Three proposed lower bounds for three attracting masses, 1, 3 and 3

In the 3D continuum (ħ = 1), three particles with masses 1, 3 and 3 have
H = p₁²/2 + p₂²/6 + p₃²/6 − 5/r₁₂ − 1/r₁₃ − 1/r₂₃.
E is the bottom of the spectrum at zero total momentum, with no exchange symmetry imposed.
Test these claims.
(a) With reduced masses 3/4, 3/4 and 3/2, no pair can lie below its own ground state, so E ≥ −75/8 − 3/8 − 3/4.
(b) E is concave in the inverse masses and couplings, so they may be replaced by their means, 5/9 and 7/3. Hall and Post's bound then gives E ≥ −(9/8)·(7/3)²/(5/9).
(c) The local energy of exp(−15r₁₂/8 − 3r₁₃/8 − 3r₂₃/4) is at least its value for a large triangle, where the 1/r terms vanish and no cosine exceeds 1: E ≥ (−75/8 − 3/8 − 3/4 − 45/16 − 15/8 − 3/8)/4.

Final and intermediate bounds are rounded outwards (lower ones down, upper ones up) unless marked otherwise, with their coefficients rounded in the safe direction. The gap comes from the printed bounds.

1. A trial state. Any state's mean energy bounds E from above. Put r₁₂ = x + y, r₁₃ = x + z, r₂₃ = y + z, with volume r₁₂r₁₃r₂₃ dx dy dz. For the weight exp(−αx − βy − γz), let Π = αβγ. In units of 1/Π³, the overlap (the integral of 1) is 2(α + β + γ)(αβ + αγ + βγ) − 4Π, and the integral of 1/r₁₂ is 2α²β² + (α + β + γ)Π. By parts, ψ = e^(−F) has ⟨p²⟩ = ⟨∇²F⟩/2. Take ψ = exp(−2r₁₂ − r₁₃/2 − r₂₃).
ψ² has (α, β, γ) = (5, 6, 3), Π = 90 and overlap 2·14·63 − 4·90 = 1404. 1/r₁₂ gives 2·30² + 1260 = 3060, 1/r₁₃ gives 2·15² + 1260 = 1710 and 1/r₂₃ gives 2·18² + 1260 = 1908.
Then p₁² gives 2·3060 + (1/2)·1710 = 6975, p₂² gives 2·3060 + 1908 = 8028 and p₃² gives (1/2)·1710 + 1908 = 2763. The kinetic energy is (1/2)·6975 + (1/6)·8028 + (1/6)·2763 = 5286 and the net attraction is 5·3060 + 1710 + 1908 = 18918.
Multiplying the exponents by λ gives ⟨H⟩ ≤ 3.7650λ² − 13.474λ. At λ ≈ 1.789, E ≤ −13.474²/(4·3.7650) ≤ −12.05.

2. A bound that holds. Each of these momenta is conjugate to its pair's separation, and is squared using p₁ + p₂ + p₃ = 0:
k₁₂ = 0.7p₁ − 0.3p₂, k₁₂² = 0.7p₁² + 0.3p₂² − 0.21p₃²
k₁₃ = p₁/3 − 2p₃/3, k₁₃² = p₁²/3 − 2p₂²/9 + 2p₃²/3
k₂₃ = p₂/8 − 7p₃/8, k₂₃² = −7p₁²/64 + p₂²/8 + 7p₃²/8
The kinetic energy is at least 0.639k₁₂² + 0.215k₁₃² + 0.18k₂₃², term by term:
p₁²: 0.7·0.639 + (1/3)·0.215 − (7/64)·0.18 ≤ 1/2
p₂²: 0.3·0.639 − (2/9)·0.215 + (1/8)·0.18 ≤ 1/6
p₃²: −0.21·0.639 + (2/3)·0.215 + (7/8)·0.18 ≤ 1/6
As ak² − g/r ≥ −g²/(4a), E ≥ −(25/0.639 + 1/0.215 + 1/0.18)/4 ≥ −12.34.

3. The claims.
(a) comes to −10.5, and is false: the trial state lies at least 1.55 below it. At zero total momentum the pairs' kinetic energies add up to the total only with the weights (mᵢ + mⱼ)/7, which are 4/7, 4/7 and 6/7.
(b) comes to −11.03 (rounded down), and is false: the trial state lies at least 1.02 below it. Concavity runs the other way: the symmetric system is the mean of the six relabellings of this one, so its energy is at least E.
(c) comes to −3.90 (rounded down), and is false: the trial state lies at least 8.15 below it. Those exponents are half the cusp values, so −5/(2r₁₂) − 1/(2r₁₃) − 1/(2r₂₃) is left over and the local energy has no lower bound.

Result: −12.34 ≤ E ≤ −12.05. The gap is 2.4% of the trial state's total binding, 12.05.